Raising a lower bound a few operators at a time: 4 electrons in 4 orbitals of the cation [CH2+]CN=NC with its C2–N3 bond stretched to 1.90 Å

The cation C₃H₇N₂⁺ (SMILES [CH2+]CN=NC, with its heavy atoms numbered from the left), with its C2–N3 bond stretched from 1.45 to 1.90 Å. Bond lengths in Å: C1–C2 1.43; C2–H8 1.10. We keep 4 electrons in 4 localized RHF/6-31G orbitals, and freeze the other 34. Filled in the mean field: 1 = σ(C2–H8), 2 = σ(C1–C2–N3). Empty: 3 = π*(C1–C2), 4 = σ*(C2–H8).

Let a_p and b_p remove an up and a down electron from orbital p, and E_pq = a_p†a_q + b_p†b_q. Then H = Σ h_pq E_pq + ½ Σ (pq|rs) (E_pq E_rs − δ_qr E_ps) is defined by these rounded integrals, with h_pq = h_qp and (pq|rs) = (qp|rs) = (rs|pq). Any others are set to zero. That can drop small repulsion integrals, apart from their mean field, which we add to h. With that and the rounding, this H is only a model of the active space. Energies are in millihartree.
h11 = −2268, h22 = −1872, h33 = −1313, h44 = −1369, h12 = −77, h13 = 48, h14 = −140, h23 = 154, h24 = −29, h34 = 4
(11|11) = 690, (11|22) = 357, (11|33) = 305, (11|44) = 637, (22|22) = 466, (22|33) = 341, (22|44) = 349, (33|33) = 498, (33|44) = 297, (44|44) = 641
(12|12) = 15, (13|13) = 10, (14|14) = 158, (23|23) = 71, (24|24) = 14, (34|34) = 6
(11|12) = 5, (11|13) = −25, (11|14) = 6, (11|23) = −51, (11|24) = 23, (11|34) = −8, (22|12) = 15, (22|13) = −14, (22|14) = 72, (22|23) = −61, (22|24) = −4, (22|34) = −9, (33|12) = 9, (33|13) = 8, (33|14) = 52, (33|23) = 70, (33|24) = −5, (33|34) = −3, (44|13) = −21, (44|14) = −21, (44|23) = −49, (44|24) = 18, (44|34) = −5
(12|13) = −10, (12|14) = 13, (12|23) = −6, (12|24) = 10, (12|34) = −8, (13|14) = −4, (13|23) = 14, (13|24) = −8, (13|34) = 7, (14|23) = −19, (14|24) = −10, (14|34) = −7, (23|24) = −4, (23|34) = 4, (24|34) = −7

E₀ is the lowest energy of this finite-basis H for 4 electrons with total spin 0. ⟨H⟩ is linear in the moments γ_pq = ⟨E_pq⟩ and Γ(pq|rs) = ⟨E_pq E_rs⟩ − δ_qr γ_ps, the spin-free one- and two-electron reduced density matrices (RDMs). As H is real, we can take the state to be real, with γ_pq = γ_qp and Γ(pq|rs) = Γ(rs|pq) = Γ(qp|sr). Minimizing ⟨H⟩ over all values of the moments that meet a chosen set of necessary conditions is a semidefinite program, and gives a lower bound (the variational 2-RDM method, or bootstrap).

Our operators are the excitations E_pq, the triplet excitations M_pq = √6 b_p†a_q, the singlet pairs S_pq = b_q a_p + b_p a_q, the triplet pairs T_pq = √6 a_q a_p, the hole pairs S† and T†, and c_p = √2 a_p and c†. The square roots only clear fractions. Averaging a state over all directions of its spin leaves γ and Γ unchanged, so we always do so, for trial states too. Then γ and Γ determine the averages of our operators' products. Normal ordering gives
⟨E_pq†E_rs⟩ = δ_pr γ_qs + Γ(qp|rs)
⟨M_pq†M_rs⟩ = 3δ_pr γ_qs − Γ(qp|rs) − 2Γ(qs|rp)
⟨S_pq†S_rs⟩ = Γ(pr|qs) + Γ(ps|qr)
⟨T_pq†T_rs⟩ = Γ(pr|qs) − Γ(ps|qr)
For holes, add 2δ_pq w_rs + 2δ_rs w_pq − δ_ps w_rq − δ_rq w_ps to each Γ(pq|rs), where w = δ − γ.

The N-representability conditions that we impose are:
- Sum rules, two for the number of electrons and one for the total spin: R = Σ γ_pp − 4, R_pq = Σ_r Γ(pq|rr) − 3γ_pq and V_pq = Σ_r Γ(pr|rq) are zero.
- Box bounds: 0 ≤ γ_pp ≤ 2, 0 ≤ Γ(pp|qq) ≤ 4, and any other γ is within ±1 and Γ within ±2.
- ⟨A†A⟩ ≥ 0 for each single operator A above.
- The square O†O has ⟨O†O⟩ ≥ 0 for every real combination O of the operators in a chosen basis, so that their moment matrix ⟨A†B⟩ is positive semidefinite. It has a block for each type of operator, and the constant 1 counts as type E. Complete blocks give the P (S, T), Q (S†, T†) and G (E, M) conditions.

This H is small enough to diagonalize, so we do that first. To make a trial state, we take the main kets of the exact lowest state, and optimize and round their amplitudes. This trial state, which we don't normalize, gives an upper bound. In its kets, pq creates the singlet pair a_p†b_q† + a_q†b_p†, and pp creates a_p†b_p†.
ψ = 500|11 22⟩ − 46|22 44⟩ − 39|11 33⟩ + 12|11 23⟩ − 5|12 34⟩ − 5|12 44⟩ + 4|12 33⟩ + 4|33 44⟩ − 3|11 44⟩ − 3|22 33⟩ + 2|14 23⟩
Its energy is U ≈ −5747.342, and its correlation energy, counted from its first ket, is 21. The orbitals hold 1.98, 1.99, 0.01 and 0.02 electrons. By the gap we mean U minus the lower bound, and by a gain or loss a rise or fall of the lower bound. We also solve with complete blocks beforehand, and use that bound and E₀ to judge our progress and decide when to stop.

We start with an empty basis. The bound is then −8848.

At each step we look for single operators or small groups that would rule out the current minimizer, and shortlist them, mainly by cheap estimates that use ψ. We try each candidate by solving again, and keep the one that raises the bound most per operator. Those that we show or work through are picked afterwards: the winner, and a sample that favours large gains and violations. Choices are made before rounding, and ties or very near ties are broken arbitrarily. Gains, losses and computed bounds follow from the rounded gaps, so a very small gain or loss shows as zero. Moments, matrix entries, weights and other diagnostics are each rounded from unrounded values, so they can disagree in the last digits, or show as zero when small. Numbers are computed in floating point unless they are called proved. Proved bounds are rounded outwards, and the windows between them come from the printed numbers, as do percentages. By the minimizer we mean the optimal moments, taken near their analytic centre if they aren't unique.

The dual solution is a certificate: it writes ⟨H⟩ as the bound plus nonnegative terms, such as weighted squares. A term's slack is its value in ψ, so the slacks add up to the gap and show where the bound, or ψ, falls short. In a tight certificate, an operator's square can therefore have a large weight only if the operator nearly annihilates ψ. A certificate's split into squares isn't unique, so squares that we quote in different places can come from different splits.

Step 1. The gap is 3101. We try 22 candidates, and show 10.
Terms with most slack, taking at most one from each block: 258(2 + Γ(23|33)) has 515; 158(2 + Γ(14|14)) has 287; 95(2 − Γ(14|44)) has 190.
(a) The minimizer has Γ(23|33) = −2 (0.00 in ψ; coefficient 140 in ⟨H⟩, counting every term with this moment), γ33 = 0, Γ(23|32) = 0 and Γ(33|33) = 0. For O = E23 + E33,
⟨O†O⟩ = [γ33 + Γ(23|32)] + [γ33 + Γ(33|33)] + 2Γ(23|33) = 0.00 + 0.00 − 4.00 = −4.00, against 0.03 in ψ.
Adding E23 and E33 would constrain Γ(23|33), whose box-bound term has slack 515. They gain 524.
(b) The minimizer has Γ(22|33) = 0. For O = S23 + S33,
⟨O†O⟩ = [Γ(22|33) + Γ(23|32)] + 2Γ(33|33) + 4Γ(23|33) = 0.00 + 0.00 − 8.00 = −8.00, against 0.01 in ψ.
Adding S23 and S33 would constrain Γ(23|33), whose box-bound term has slack 515. They gain 524.
(c) For O = M23 − M33,
⟨O†O⟩ = [3γ33 − 2Γ(22|33) − Γ(23|32)] + [3γ33 − 3Γ(33|33)] + 6Γ(23|33) = 0.00 + 0.00 − 12.00 = −12.00, against less than 0.1 in ψ.
Adding M23 and M33 would constrain Γ(23|33), whose box-bound term has slack 515. They gain 524.
Gains from other candidates: E14 and E41 → 291; M13 and M44 → 6; M14 and M44 → 299; M21, M22 and M23 → 94; M21, M22 and M24 → 434; M21 and M24 → 304; S12† and S24† → 304.
We keep E23 and E33.

Step 2. The gap is 2577. We try 22 candidates, and show 10.
(a) The minimizer has γ23 = −1 (0.04 in ψ; coefficient 308 in ⟨H⟩), γ33 = 0 and Γ(23|32) = 0. For O = E23 + 0.6,
⟨O†O⟩ = [γ33 + Γ(23|32)] + 0.36 + 1.2γ23 = 0.00 + 0.36 − 1.20 = −0.84, against 0.43 in ψ.
Adding the constant gains 2.
(b) The minimizer has Γ(13|32) = −2 (0.00 in ψ; coefficient 28 in ⟨H⟩) and Γ(13|31) = 0. For O = E13 + E23,
⟨O†O⟩ = [γ33 + Γ(13|31)] + [γ33 + Γ(23|32)] + 2Γ(13|32) = 0.00 + 0.00 − 4.00 = −4.00, against 0.02 in ψ.
Adding E13 would constrain Γ(13|33) and Γ(13|32), whose box-bound terms have slack 122 + 51 = 173. It gains 208.
(c) The minimizer has Γ(14|22) = −2 (0.00 in ψ; coefficient 144 in ⟨H⟩) and Γ(12|24) = −2 (0.00 in ψ; coefficient 20 in ⟨H⟩). For A = S12† and B = S24†,
⟨A†A⟩ = 2 − γ11 − γ22 + Γ(11|22) + Γ(12|21) = 0
⟨A†B⟩ = −γ14 + Γ(12|24) + Γ(14|22) = −4, ⟨B†B⟩ = 2 − γ22 − γ44 + Γ(22|44) + Γ(24|42) = 0
So O = A + B has ⟨O†O⟩ = −8.0, against 0.01 in ψ.
Adding S12† and S24† would constrain Γ(12|24) and Γ(14|22), whose box-bound terms have slack 121 + 101 = 222. They gain 304.
Gains from other candidates: E11 → 1; E21 → 34; E31 → 113; E41 → 41; E44 → 9; M21, M22 and M24 → 434; M21 and M24 → 304.
We keep E13, which moves an electron from π*(C1–C2) to σ(C2–H8). Since E13 takes an electron from the nearly empty π*(C1–C2), it nearly annihilates ψ, and its square averages to only 0.0004 there. The new certificate has E13 in the square of E33 + 0.77 E23 + 0.67 E13, with weight 46.

In tables, O combines the new operators, and perhaps some already in the basis, so that its square has a negative average at the minimizer.

Step 3. The gap is 2369. We try 22 candidates, and show 9.
The off-diagonal moments that lower the minimizer's energy most, relative to ψ, are γ23 = −1 (0.04 in ψ; coefficient 308 in ⟨H⟩), Γ(14|22) = −2 (0.00 in ψ; coefficient 144 in ⟨H⟩) and Γ(14|14) = −2 (−0.18 in ψ; coefficient 158 in ⟨H⟩).
The minimizer has Γ(12|22) = −2 (0.00 in ψ; coefficient 30 in ⟨H⟩) and Γ(13|22) = −2 (0.00 in ψ; coefficient −28 in ⟨H⟩). For A = M21, B = M22 and C = M23,
⟨A†A⟩ = 3γ11 − 2Γ(11|22) − Γ(12|21) = 0
⟨A†B⟩ = 3γ12 − 3Γ(12|22) = 9, ⟨B†B⟩ = 3γ22 − 3Γ(22|22) = 0
⟨A†C⟩ = 3γ13 − Γ(12|23) − 2Γ(13|22) = 8, ⟨B†C⟩ = 3γ23 − 3Γ(22|23) = −4.41, ⟨C†C⟩ = 3γ33 − 2Γ(22|33) − Γ(23|32) = 0
So O = A − 0.9B − 0.8C has ⟨O†O⟩ = −35, against 0.1 in ψ.
Adding M21, M22 and M23 would constrain γ12, Γ(12|22), Γ(13|22) and Γ(12|23), whose box-bound terms have slack 64 + 40 + 8 + 4 = 116. They gain 86.
Other candidates:
add | O | ⟨O†O⟩ | in ψ | gain
1 | E23 + 0.6 | −0.84 | 0.43 | 10
E32 | E13 + 0.6 E32 | −1.7 | 0.70 | 146
E34 | E13 + E34 | −4.0 | 0.02 | 50
E43 | E13 + E43 | −4.0 | 0.02 | 218
M21, M22, M24 | M21 − M22 − 0.9 M24 | −40 | 0.1 | 434
M21, M24 | M21 − M24 | −12 | <0.1 | 304
S11†, S44† | S11† + 0.6 S44† | −3.4 | 1.0 | 291
S12†, S24† | S12† + S24† | −8.0 | 0.01 | 304
We keep E43, which moves an electron from π*(C1–C2) to σ*(C2–H8). Since E43 takes an electron from the nearly empty π*(C1–C2), it nearly annihilates ψ, and its square averages to only 0.015 there. The new certificate has E43 in the square of E13 + 0.51 E43 − 0.09 E23 + 0.05 E33, with weight 93.

Step 4. The gap is 2151. We try 23 candidates, and show 10.
(a) The minimizer has Γ(12|22) = −2 (0.00 in ψ; coefficient 30 in ⟨H⟩) and Γ(13|22) = −2 (0.00 in ψ; coefficient −28 in ⟨H⟩). For A = M21, B = M22 and C = M23,
⟨A†A⟩ = 3γ11 − 2Γ(11|22) − Γ(12|21) = 0
⟨A†B⟩ = 3γ12 − 3Γ(12|22) = 9, ⟨B†B⟩ = 3γ22 − 3Γ(22|22) = 0
⟨A†C⟩ = 3γ13 − Γ(12|23) − 2Γ(13|22) = 8, ⟨B†C⟩ = 3γ23 − 3Γ(22|23) = −4.41, ⟨C†C⟩ = 3γ33 − 2Γ(22|33) − Γ(23|32) = 0
So O = A − 0.9B − 0.8C has ⟨O†O⟩ = −35, against 0.1 in ψ.
Adding M21, M22 and M23 would constrain γ12, Γ(12|22), Γ(13|22) and Γ(12|23), whose box-bound terms have slack 64 + 40 + 8 + 4 = 116. They gain 80.
(b) The minimizer has Γ(13|23) = −2 (−0.02 in ψ; coefficient 28 in ⟨H⟩), Γ(23|23) = −2 (−0.15 in ψ; coefficient 71 in ⟨H⟩), γ22 = 2, γ33 = 0, Γ(13|31) = 0, Γ(13|32) = 0 and Γ(23|32) = 0. For O = E13 + E23 + E32,
⟨O†O⟩ = [γ33 + Γ(13|31)] + [γ33 + Γ(23|32)] + [γ22 + Γ(23|32)] + 2Γ(13|32) + 2Γ(13|23) + 2Γ(23|23) = 0.00 + 0.00 + 2.00 + 0.00 − 4.00 − 4.00 = −6.00, against 1.7 in ψ.
Adding E32 would constrain Γ(23|23), Γ(13|23) and Γ(23|43), whose box-bound terms have slack 131 + 56 + 16 = 203. It gains 154.
(c) The minimizer has Γ(14|22) = −2 (0.00 in ψ; coefficient 144 in ⟨H⟩) and Γ(12|24) = −2 (0.00 in ψ; coefficient 20 in ⟨H⟩). For A = S12† and B = S24†,
⟨A†A⟩ = 2 − γ11 − γ22 + Γ(11|22) + Γ(12|21) = 0
⟨A†B⟩ = −γ14 + Γ(12|24) + Γ(14|22) = −3.33, ⟨B†B⟩ = 2 − γ22 − γ44 + Γ(22|44) + Γ(24|42) = 0
So O = A + B has ⟨O†O⟩ = −6.7, against 0.01 in ψ.
Adding S12† and S24† would constrain Γ(12|24) and Γ(14|22), whose box-bound terms have slack 203 + 101 = 304. They gain 237.
Gains from other candidates: E41 → 34; E44 → 29; M14 and M22 → 285; M14 and M41 → 279; M21 and M22 → 42; S12 and S24 → 195; S11† and S44† → 271.
We keep E32, which moves an electron from σ(C1–C2–N3) to π*(C1–C2). The new certificate has E32 in the square of E23 + 0.67 E33 + 0.39 E13 + 0.28 E32 + …, with weight 126, and its cross terms with E32 supply 48 of the coefficient 308 of γ23 in ⟨H⟩.

Step 5. The gap is 1997. We try 22 candidates, and show 7.
Terms with most slack: 158(2 + Γ(14|14)) has 287; 101(2 + Γ(12|24)) has 203.
The minimizer has Γ(13|42) = 2 (0.00 in ψ; coefficient −16 in ⟨H⟩), γ33 = 0.23, γ44 = 0, Γ(13|31) = −0.23 and Γ(24|42) = 0. For O = E13 − E24,
⟨O†O⟩ = [γ33 + Γ(13|31)] + [γ44 + Γ(24|42)] − 2Γ(13|42) = 0.00 + 0.00 − 4.00 = −4.00, against less than 0.01 in ψ.
Adding E24 would constrain Γ(24|33), Γ(13|42), Γ(24|34) and Γ(23|24), whose box-bound terms have slack 59 + 32 + 28 + 16 = 135. It gains 135.
Other candidates:
add | O | ⟨O†O⟩ | in ψ | gain
E14 | E14 − 0.8 E23 − 0.6 E32 | −5.5 | 0.56 | 202
E21, E24 | E21 + E24 − 0.9 E13 | −12 | <0.1 | 499
M14, M21, M23 | M21 − M23 − 0.9 M14 | −37 | 0.1 | 124
M21, M22, M23 | M21 − 0.8 M22 − 0.8 M23 | −30 | 0.1 | 83
S12, S24 | S24 + 0.8 S12 | −5.3 | 1.3 | 197
S12†, S24† | S12† + S24† | −6.4 | 0.01 | 252
We keep E21 and E24. The new certificate has E21 in the square of E24 + 0.67 E21 − 0.21 E33 − 0.13 E13 + …, with weight 113, and its cross terms with E21 supply all of the coefficient −20 of Γ(12|13) in ⟨H⟩.

Step 6. The gap is 1498. We try 22 candidates, and show 11.
(a) The minimizer has Γ(13|41) = 2 (0.00 in ψ; coefficient −8 in ⟨H⟩) and Γ(12|41) = −2 (0.00 in ψ; coefficient 26 in ⟨H⟩). For A = E14, B = E13, C = E12 and D = E41,
⟨A†A⟩ = γ44 + Γ(14|41) = 0.03
⟨A†B⟩ = γ34 + Γ(13|41) = 2.90, ⟨B†B⟩ = γ33 + Γ(13|31) = 0.05
⟨A†C⟩ = γ24 + Γ(12|41) = −2.20, ⟨B†C⟩ = γ23 + Γ(12|31) = 1.53, ⟨C†C⟩ = γ22 + Γ(12|21) = 0
⟨A†D⟩ = Γ(14|14) = −2, ⟨B†D⟩ = Γ(13|14) = 2, ⟨C†D⟩ = Γ(12|14) = −2, ⟨D†D⟩ = γ11 + Γ(14|41) = 1.97
So O = A − 0.9B + 0.8C + 0.7D has ⟨O†O⟩ = −17, against 0.7 in ψ.
Adding E12, E14 and E41 would constrain Γ(14|14), Γ(14|33), Γ(14|32), Γ(14|23) and 10 more, whose box-bound terms have slack 287 + 80 + 76 + 75 + 308 = 826. They gain 848, and separately they gain 131, 347 and 250.
(b) The minimizer has Γ(13|41) = 2 (0.00 in ψ; coefficient −8 in ⟨H⟩), γ34 = 0.90 (0.00 in ψ; coefficient 8 in ⟨H⟩), γ33 = 0.43, γ44 = 0.03, Γ(13|31) = −0.38 and Γ(14|41) = 0. For O = E13 − E14,
⟨O†O⟩ = [γ33 + Γ(13|31)] + [γ44 + Γ(14|41)] − 2[γ34 + Γ(13|41)] = 0.05 + 0.03 − 5.80 = −5.72, against 0.02 in ψ.
Adding E14 would constrain Γ(14|33), Γ(14|32), Γ(14|23), Γ(12|14) and 2 more, whose box-bound terms have slack 80 + 76 + 75 + 52 + 30 = 313. It gains 347.
(c) The minimizer has Γ(14|14) = −2 (−0.18 in ψ; coefficient 158 in ⟨H⟩), Γ(11|11) = 1.95 and Γ(44|44) = 0. For O = S44 + 0.6 S11,
⟨O†O⟩ = 2Γ(44|44) + 0.72Γ(11|11) + 2.4Γ(14|14) = 0.00 + 1.40 − 4.80 = −3.40, against 1.0 in ψ.
Adding S11 and S44 would constrain Γ(14|14), whose box-bound term has slack 287. They gain 283.
Gains from other candidates: E12 → 131; E14, E41 and E44 → 933; E41 → 250; E44 → 125; M11, M21 and M34 → 164; M14, M21 and M23 → 127; M14 and M41 → 257; S11† and S44† → 281.
We keep E14, which moves an electron from σ*(C2–H8) to σ(C2–H8).

Step 7. The gap is 1151. We try 22 candidates.
Off the diagonal, the energy is lowered most by Γ(14|14) = −2 (−0.18 in ψ; coefficient 158 in ⟨H⟩), Γ(22|23) = 2 (0.05 in ψ; coefficient −122 in ⟨H⟩) and Γ(11|23) = 2 (0.09 in ψ; coefficient −102 in ⟨H⟩).
As a check, we then solve for each operator not yet in block E, with these gains: the constant → 130; E11 → 80; E12 → 175; E22 → 90; E31 → 106; E34 → 101; E41 → 324; E42 → 141; E44 → 242.
The best of these is also the best of our candidates. We keep E41, which moves an electron from σ(C2–H8) to σ*(C2–H8). The new certificate has E41 in the square of E14 + 0.34 E41 − 0.13 E24 − 0.08 E33 + …, with weight 233, and its cross terms with E41 supply all of the coefficient 158 of Γ(14|14) in ⟨H⟩.

Step 8. The gap is 827. We try 22 candidates, and show 7.
Terms with most slack: 54(2 − Γ(14|44)) has 108; 46(2 − Γ(12|44)) has 93; 44(2 − Γ(22|24)) has 88.
Off the diagonal, the energy is lowered most by Γ(22|23) = 2 (0.05 in ψ; coefficient −122 in ⟨H⟩), Γ(11|23) = 2 (0.09 in ψ; coefficient −102 in ⟨H⟩), γ12 = 1 (0.00 in ψ; coefficient −154 in ⟨H⟩) and Γ(23|33) = −0.83 (0.00 in ψ; coefficient 140 in ⟨H⟩).
add | O | ⟨O†O⟩ | in ψ | gain
1 | E43 + 0.7 E32 − 0.9 | −2.2 | 1.7 | 164
E12 | E12 + 0.7 E21 + 0.7 E24 | −5.6 | 0.03 | 177
E44 | E44 − 0.9 E43 | −4.5 | 0.05 | 262
M12, M24 | M12 − M24 | −12 | 0.1 | 40
M14, M44 | M14 + M44 | −11 | 0.1 | 100
S14, S24 | S14 − 0.9 S24 | −3.1 | 0.01 | 90
T14, T24 | T14 − T24 | −4.3 | 0.04 | 110
We keep E44, which counts the electrons in σ*(C2–H8). The new certificate has E44 in the square of E44 − 0.33 E33 − 0.17 E14 − 0.04 E13 + …, with weight 158, and its cross terms with E44 supply −14 of the coefficient −42 of Γ(13|44) in ⟨H⟩.

Step 9. The gap is 565. We try 22 candidates, and show 10.
Off the diagonal, the energy is lowered most by Γ(14|22) = −1.81 (0.00 in ψ; coefficient 144 in ⟨H⟩), Γ(22|23) = 2 (0.05 in ψ; coefficient −122 in ⟨H⟩) and Γ(11|23) = 2 (0.09 in ψ; coefficient −102 in ⟨H⟩).
add | O | ⟨O†O⟩ | in ψ | gain
1 | E33 + 0.8 E23 − 1 | −1.9 | 0.93 | 158
E12 | E12 + 0.7 E21 + 0.7 E24 | −5.5 | 0.03 | 224
E22 | E22 − 0.8 E23 − 0.7 E43 | −5.7 | 3.8 | 141
E34 | E34 + 0.7 E13 + 0.7 E43 | −5.5 | 0.03 | 124
M11, M24 | M24 − 0.9 M11 | −6.9 | <0.01 | 95
M22, M24 | M24 + 0.8 M22 | −8.4 | 0.01 | 115
S14, S33 | S14 + S33 | −8.0 | 0.03 | 28
S11†, S22† | S11† + S22† | −8.0 | 0.07 | 30
S12†, S14† | S12† + S14† | −5.6 | <0.01 | 98
S12†, S22† | S12† + S22† | −8.7 | 0.03 | 43
We keep E12, which moves an electron from σ(C1–C2–N3) to σ(C2–H8). The new certificate has E12 in the square of E12 + 0.39 E14 − 0.38 E44 + 0.1 E24 + …, with weight 102, and its cross terms with E12 supply all of the coefficient 20 of Γ(12|42) in ⟨H⟩.

Step 10. The gap is 341. We try 22 candidates, and show 8.
(a) The minimizer has Γ(11|23) = 2 (0.09 in ψ; coefficient −102 in ⟨H⟩) and Γ(11|12) = 1.65 (0.00 in ψ; coefficient 10 in ⟨H⟩). For A = E11, B = E12, C = E23 and D = E32,
⟨A†A⟩ = γ11 + Γ(11|11) = 3.46
⟨A†B⟩ = γ12 + Γ(11|12) = 1.61, ⟨B†B⟩ = γ22 + Γ(12|21) = 0.11
⟨A†C⟩ = Γ(11|23) = 2, ⟨B†C⟩ = Γ(12|32) = −0.01, ⟨C†C⟩ = γ33 + Γ(23|32) = 1.25
⟨A†D⟩ = Γ(11|23) = 2, ⟨B†D⟩ = Γ(12|23) = −0.22, ⟨C†D⟩ = Γ(23|23) = −1.03, ⟨D†D⟩ = γ22 + Γ(23|32) = 1.82
So O = A − B − C − 0.9D has ⟨O†O⟩ = −6.8, against 5.0 in ψ.
Adding E11 would constrain Γ(11|23), whose box-bound term has slack 40. It gains 104.
(b) The minimizer has Γ(22|24) = 1.95 (0.00 in ψ; coefficient −8 in ⟨H⟩) and Γ(22|23) = 2 (0.05 in ψ; coefficient −122 in ⟨H⟩). For A = E22, B = E24 and C = E23,
⟨A†A⟩ = γ22 + Γ(22|22) = 1.85
⟨A†B⟩ = γ24 + Γ(22|24) = 2.88, ⟨B†B⟩ = γ44 + Γ(24|42) = 0.25
⟨A†C⟩ = γ23 + Γ(22|23) = 3, ⟨B†C⟩ = γ34 + Γ(23|42) = 0.03, ⟨C†C⟩ = γ33 + Γ(23|32) = 1.25
So O = A − 0.9B − 0.7C has ⟨O†O⟩ = −6.7, against 3.9 in ψ.
Adding E22 would constrain Γ(22|23), Γ(12|22), γ23 and Γ(22|34), whose box-bound terms have slack 53 + 40 + 4 + 4 = 101. It gains 126.
Gains from other candidates: M12 and M22 → 39; M13, M31 and M34 → 48; M13, M34 and M43 → 42; S14 and S33 → 28; S12† and S22† → 39; S22† and S23† → 37.
We keep E22, which counts the electrons in σ(C1–C2–N3). The new certificate has E22 in the square of E12 − 0.7 E23 − 0.52 E33 + 0.24 E22 + …, with weight 50.

Step 11. The gap is 215.0. We try 22 candidates, and show 10.
(a) The minimizer has Γ(13|43) = −2 (0.00 in ψ; coefficient 14 in ⟨H⟩), γ33 = 0.39, γ44 = 0.11, Γ(13|31) = −0.24 and Γ(34|43) = −0.03. For O = E13 + E34,
⟨O†O⟩ = [γ33 + Γ(13|31)] + [γ44 + Γ(34|43)] + 2Γ(13|43) = 0.15 + 0.08 − 4.00 = −3.77, against 0.02 in ψ.
Adding E34 would constrain Γ(13|43) and Γ(34|34), whose box-bound terms have slack 28 + 12 = 40. It gains 82.2.
(b) The minimizer has Γ(13|24) = 2 (0.01 in ψ; coefficient −16 in ⟨H⟩), Γ(24|24) = −2 (−0.01 in ψ; coefficient 14 in ⟨H⟩), γ22 = 1.61, Γ(13|42) = −0.03 and Γ(24|42) = 0.03. For O = E42 − 0.9 E13 + 0.9 E24,
⟨O†O⟩ = [γ22 + Γ(24|42)] + 0.81[γ33 + Γ(13|31)] + 0.81[γ44 + Γ(24|42)] − 1.8Γ(13|24) + 1.8Γ(24|24) − 1.62Γ(13|42) = 1.64 + 0.12 + 0.11 − 3.60 − 3.60 + 0.05 = −5.28, against 1.9 in ψ.
Adding E42 would constrain Γ(13|24) and Γ(24|24), whose box-bound terms have slack 32 + 28 = 60. It gains 90.6.
(c) The minimizer has Γ(13|24) = 2 (0.01 in ψ; coefficient −16 in ⟨H⟩). For A = S12† and B = S34†,
⟨A†A⟩ = 2 − γ11 − γ22 + Γ(11|22) + Γ(12|21) = 0.16
⟨A†B⟩ = Γ(13|24) + Γ(14|23) = 2.08, ⟨B†B⟩ = 2 − γ33 − γ44 + Γ(33|44) + Γ(34|43) = 1.65
So O = A − 0.7B has ⟨O†O⟩ = −1.9, against 0.90 in ψ.
Adding S12† and S34† would constrain Γ(13|24), whose box-bound term has slack 32. They gain 24.6.
Gains from other candidates: E31 → 78.0; E31, E34 and E42 → 168.4; M13 and M34 → 28.0; M24 and M42 → 27.6; S14 and S33 → 28.0; S14, S33 and S44 → 48.2; S22† and S44† → 26.4.
We keep E42, which moves an electron from σ(C1–C2–N3) to σ*(C2–H8).

Step 12. The gap is 124.4. We try 22 candidates, and show 10.
Terms with most slack: 14(2 + Γ(13|43)) has 28; the square of E14 − 0.89 E33 − 0.88 E23 − 0.4 E32 + … with weight 76 has 26.
(a) The minimizer has Γ(13|43) = −2 (0.00 in ψ; coefficient 14 in ⟨H⟩), γ33 = 0.25, γ44 = 0.11, Γ(13|31) = −0.15 and Γ(34|43) = 0.01. For O = E13 + E34,
⟨O†O⟩ = [γ33 + Γ(13|31)] + [γ44 + Γ(34|43)] + 2Γ(13|43) = 0.10 + 0.12 − 4.00 = −3.78, against 0.02 in ψ.
Adding E34 would constrain Γ(13|43) and Γ(34|34), whose box-bound terms have slack 28 + 12 = 40. It gains 57.7.
(b) The minimizer has Γ(11|44) = 0, Γ(14|41) = 0 and Γ(33|33) = 0. For O = S14 + S33,
⟨O†O⟩ = [Γ(11|44) + Γ(14|41)] + 2Γ(33|33) + 4Γ(13|43) = 0.00 + 0.00 − 8.00 = −8.00, against 0.03 in ψ.
Adding S14 and S33 would constrain Γ(13|43), whose box-bound term has slack 28. They gain 28.0.
(c) The minimizer has Γ(34|34) = −2 (0.00 in ψ; coefficient 6 in ⟨H⟩) and Γ(33|44) = 0.16. For O = M34 − M43,
⟨O†O⟩ = [3γ44 − 2Γ(33|44) − Γ(34|43)] + [3γ33 − 2Γ(33|44) − Γ(34|43)] + 6Γ(34|34) = 0.00 + 0.42 − 12.00 = −11.58, against 0.1 in ψ.
Adding M34 and M43 would constrain Γ(34|34), whose box-bound term has slack 12. They gain 11.9.
Gains from other candidates: E31 → 50.0; M13 and M34 → 28.0; M13, M34 and M43 → 42.1; M31 and M43 → 21.1; S11, S33 and S44 → 47.6; S11† and S33† → 19.8; S14† and S33† → 27.4.
We keep E34, which moves an electron from σ*(C2–H8) to π*(C1–C2).

Step 13. The gap is 66.7. We try 22 candidates, and show 10.
Terms with most slack: 10(2 + Γ(13|13)) has 20; the square of E23 + 0.8 E33 − 0.59 E14 − 0.46 E12 + … with weight 89 has 20.
(a) The minimizer has Γ(12|22) = −0.39 (0.00 in ψ; coefficient 30 in ⟨H⟩), γ12 = 0.02, γ22 = 1.83, Γ(12|21) = −1.73 and Γ(22|22) = 1.65. For O = E12 + 0.6 E22 − 0.9,
⟨O†O⟩ = [γ22 + Γ(12|21)] + 0.36[γ22 + Γ(22|22)] + 0.81 + 1.2Γ(12|22) − 1.8γ12 − 1.08γ22 = 0.10 + 1.25 + 0.81 − 0.47 − 0.04 − 1.98 = −0.33, against 0.11 in ψ.
Adding the constant gains 16.9.
(b) The minimizer has Γ(13|13) = −2 (−0.01 in ψ; coefficient 10 in ⟨H⟩), γ11 = 1.92, γ33 = 0.17 and Γ(13|31) = −0.10. For O = E13 + 0.7 E31,
⟨O†O⟩ = [γ33 + Γ(13|31)] + 0.49[γ11 + Γ(13|31)] + 1.4Γ(13|13) = 0.07 + 0.89 − 2.80 = −1.84, against 0.95 in ψ.
Adding E31 gains 20.1.
(c) The minimizer has Γ(11|12) = 0.38 (0.00 in ψ; coefficient 10 in ⟨H⟩), Γ(11|11) = 1.84, Γ(11|22) = 3.61 and Γ(12|12) = 0.05. For O = M11 + 0.8 M12 + 0.7 M21,
⟨O†O⟩ = [3γ11 − 3Γ(11|11)] + 0.64[3γ22 − 2Γ(11|22) − Γ(12|21)] + 0.49[3γ11 − 2Γ(11|22) − Γ(12|21)] + 1.6[3γ12 − 3Γ(11|12)] − 4.2Γ(11|12) − 3.36Γ(12|12) = 0.24 + 0.00 + 0.13 − 1.73 − 1.60 − 0.17 = −3.13, against 0.06 in ψ.
Adding M11, M12 and M21 gains 3.0.
Gains from other candidates: E11 → 16.9; M11 and M14 → 4.9; M13 and M31 → 19.5; S11 and S33 → 18.9; S23 and S33 → 6.2; S11† and S33† → 19.8; S22† and S33† → 4.5.
We keep E31, which moves an electron from σ(C2–H8) to π*(C1–C2).

If a square averages to −v at the minimizer, forcing it up to zero should raise the bound by about kv²/2, where k is its stiffness. A new operator often gains more than that, since it allows other squares too. One extra solve gives the stiffness of every square: 1/k = gᵀ(∇²Φ)⁻¹g, where g is the gradient of that average with respect to the independent moments, and Φ = −μ Σ log det is the interior-point solver's barrier, summed over the blocks and scalar inequalities, at the central path's point with μ = gap/200. These estimates can be a poor guide, so we leave them out at steps where box bounds account for much of the gap, and out of a step's table, or its set of worked examples, if that has an estimate far above the gap.

Step 14. The gap is 46.6. We try 22 candidates, and show 9.
Off the diagonal, the energy is lowered most by Γ(14|14) = −0.39 (−0.18 in ψ; coefficient 158 in ⟨H⟩), γ14 = 0.11 (0.00 in ψ; coefficient −280 in ⟨H⟩) and Γ(23|23) = −0.50 (−0.15 in ψ; coefficient 71 in ⟨H⟩).
add | lowest eigenvector of the enlarged matrix | eigenvalue −v | eigenvector's square in ψ | k | kv²/2 | gain
1 | 0.5 E12 + 0.4 E22 + 0.3 E21 − 0.6 + … | −0.25 | 0.041 | 250 | 7.8 | 18.7
E11 | 0.5 E11 − 0.5 E22 − 0.4 E12 − 0.4 E21 + … | −0.83 | 0.037 | 23 | 7.9 | 18.7
M11, M12, M21 | 0.7 M11 + 0.5 M12 + 0.5 M21 | −1.5 | 0.03 | 2.5 | 2.8 | 3.0
M11, M21, M22 | 0.7 M21 + 0.5 M11 − 0.5 M22 | −1.3 | 0.03 | 3.3 | 2.8 | 2.6
M12, M21, M22 | 0.6 M22 − 0.6 M12 − 0.5 M21 | −1.5 | 0.03 | 2.9 | 3.3 | 3.9
M21, M24 | 0.8 M24 − 0.6 M21 | −0.38 | 0.014 | 83 | 6.0 | 8.9
S11, S44 | S44 + 0.2 S11 | −0.15 | 0.048 | 920 | 10 | 10.7
S11†, S44† | S11† + 0.2 S44† | −0.16 | 0.046 | 1000 | 13 | 15.3
S22†, S33† | S22† + 0.3 S33† | −0.28 | 0.15 | 87 | 3.4 | 4.7
We keep the constant.

Step 15. The gap is 27.91. We try 22 candidates, and show 7.
Terms with most slack: the square of E23 − 0.64 E14 + 0.51 E33 + 0.22 E13 + … with weight 153 has 9; the square of M14 with weight 99 has 5.
Off the diagonal, the energy is lowered most by Γ(14|14) = −0.36 (−0.18 in ψ; coefficient 158 in ⟨H⟩), Γ(23|23) = −0.40 (−0.15 in ψ; coefficient 71 in ⟨H⟩) and Γ(22|23) = 0.09 (0.05 in ψ; coefficient −122 in ⟨H⟩).
add | eigenvector | −v | in ψ | k | kv²/2 | gain
M14, M41 | M14 − 0.2 M41 | −0.19 | 0.044 | 450 | 8.1 | 11.72
M23, M32 | M23 − 0.2 M32 | −0.24 | 0.087 | 140 | 4.0 | 6.94
S11, S44 | S44 + 0.2 S11 | −0.13 | 0.029 | 1000 | 8.5 | 10.64
S22, S33, S44 | 0.9 S33 + 0.4 S44 + 0.2 S22 | −0.20 | 0.094 | 160 | 3.2 | 7.78
S23, S33 | 0.9 S33 + 0.4 S23 | −0.029 | 0.015 | 1700 | 0.71 | 1.56
S11†, S44† | S11† + 0.2 S44† | −0.13 | 0.028 | 1000 | 8.5 | 10.40
T14†, T23† | 0.7 T14† − 0.7 T23† | −0.025 | 0.0006 | 2500 | 0.78 | 0.78
We keep M14 and M41. To see why M14 and M41 go together, note that M14|22 44⟩ = −M41|11 22⟩. These kets have amplitudes −46 and 500 in ψ, so they cancel in M14 − 0.092 M41. Its square averages to 0.0012 in ψ, against 0.052 for M14 alone. The new certificate has M41 in the square of M14 − 0.11 M41, with weight 102, and its cross terms with M41 supply 65 of the coefficient 158 of Γ(14|14) in ⟨H⟩.

Steps 16 to 19, showing only what we keep:
step | gap | add | O | ⟨O†O⟩ | in ψ | gain
16 | 16.19 | M23, M32 | M23 − 0.2 M32 | −0.25 | 0.089 | 7.87
17 | 8.32 | M22 | M22 + M23 | −0.13 | 0.021 | 2.69
18 | 5.63 | M13 | M23 + 0.8 M13 − 0.1 M32 | −0.070 | 0.0039 | 1.39
19 | 4.24 | S11†, S22†, S33†, S44† | S22† + 0.9 S11† + 0.2 S33† + 0.2 S44† | −0.17 | 0.10 | 1.67

With 26 operators added, the bound is −5749.914 and the gap is 2.572. We stop here to keep the program small.

To judge what completing one block would gain, we can add up kv²/2 over the negative eigenvectors that it would have at the last minimizer:
block | lowest eigenvalue | Σ kv²/2 | gain
E | 0 | 0 | 0.000
M | −0.053 | 0.64 | 1.296
S | −0.018 | 0.15 | 1.118
S† | −0.013 | 0.14 | 0.358
T | −0.014 | 0.42 | 0.768
T† | −0.014 | 0.42 | 0.768
Completing every block, which gives all of P, Q and G, would leave a gap of 0.689. Adding the T1 and T2 conditions as well, ⟨O†O + OO†⟩ ≥ 0 for every cubic O, would leave 0.061.

For a proof in whole numbers, we take the conditions that we chose, and leave out operators or split blocks wherever that loses little. We then search for whole numbers near their sum-of-squares certificate for 40⟨H⟩, by lattice reduction and simulated annealing, having found nothing good enough for 10⟨H⟩ or 20⟨H⟩. Each Gram matrix Z below is given by its lower triangle. It is positive semidefinite, since in Gaussian elimination every pivot is positive, and so Σ Z_AB ⟨A†B⟩ ≥ 0.

1: 31535
E14: −3369 19236
E33: −17276 1509 9725
E22: −15537 1742 8505 7658
E23: −7931 −981 4629 3820 4850
E21: 276 468 453 −146 626 1967
E24: 1664 138 −1071 −833 −617 −463 1855
E13: −2113 −1009 1175 1000 1713 −377 −313 1664
E43: 289 −229 −322 −155 333 −476 −292 541 475
E12: −1084 646 539 546 −263 −274 420 −254 −238 388
E34: −1777 −426 832 883 100 −628 −54 259 94 156 367
E44: 912 −979 −681 −460 42 −555 0 337 330 −147 100 343
E41: −182 1825 79 99 −159 75 −23 −116 −29 52 −51 −101 176
E32: −690 −485 405 330 484 23 −89 216 60 −47 28 38 −52 58
E42: 94 −377 −49 −46 −71 −20 66 −44 −32 21 12 1 −36 −1 13
E31: −234 88 145 112 179 48 −44 82 21 −23 −9 −2 7 16 −7 9
Pivots: 31535, 18876, 255, 2.6, 301, 399, 584, 581, 50, 38, 18, 8.5, 0.08, 0.16, 0.02, 0.02

M14: 3879
M23: −265 2254
M22: −625 1574 1317
M13: −384 667 497 224
M41: −361 54 78 44 34
M32: 62 −174 −122 −55 −8 14
Pivots: 3879, 2236, 168, 2.3, 0.008, 0.004

S22†: 2246
S11†: 287 1198
S33†: 207 59 20
S44†: 107 126 13 16
Pivots: 2246, 1161, 0.010, 0.03

Single squares, with |O|² = O†O: 2216|T23|² + 4406|T14|²
Sum rules: −46134 R + 14014 R11 + 1404 R12 − 2350 R13 + 984 R14 + 266 R22 − 4080 R23 + 1840 R24 − 1366 R33 − 2176 R34 + 14608 R44 − 2610 V11 − 1004 V12 + 350 V13 − 504 V14 + 855 V22 − 388 V23 − 402 V24 + 1561 V33 + 916 V34 − 2163 V44
Subtract the averages of all these from 40⟨H⟩. For example, these coefficients of 40⟨H⟩ split as follows:
γ23: 12320 = −9364 (E) + 9444 (M) + 12240 (sum rules)
Γ(11|23): −4080 = −4080 (sum rules)
Γ(12|21): 600 = 2355 (E) − 1755 (sum rules)
Γ(12|31): −800 = −412 (E) − 388 (sum rules)
Γ(14|14): 6320 = 3650 (E) + 2166 (M) + 504 (S†)
Γ(14|23): −1520 = −1288 (E) − 232 (M)
Γ(22|23): −4880 = 8300 (E) − 8712 (M) − 4468 (sum rules)
Γ(23|23): 2840 = 968 (E) + 1044 (M) + 828 (S†)
The remainder is −229991 − 6γ11 + 278Γ(11|44) + 50Γ(22|33) + 6Γ(22|44), which by the box bounds is at least −230003.
So E₀ ≥ −230003/40. The computed bound was −5749.914, so this shorter proof gives up 0.161.

With the trial state, we have proved −5750.075 ≤ E₀ ≤ −5747.342, a window of 2.733, or 13% of ψ's correlation energy. Our earlier diagonalization gave E₀ ≈ −5747.403, so the lower bound is off by 2.672 and the upper by 0.061.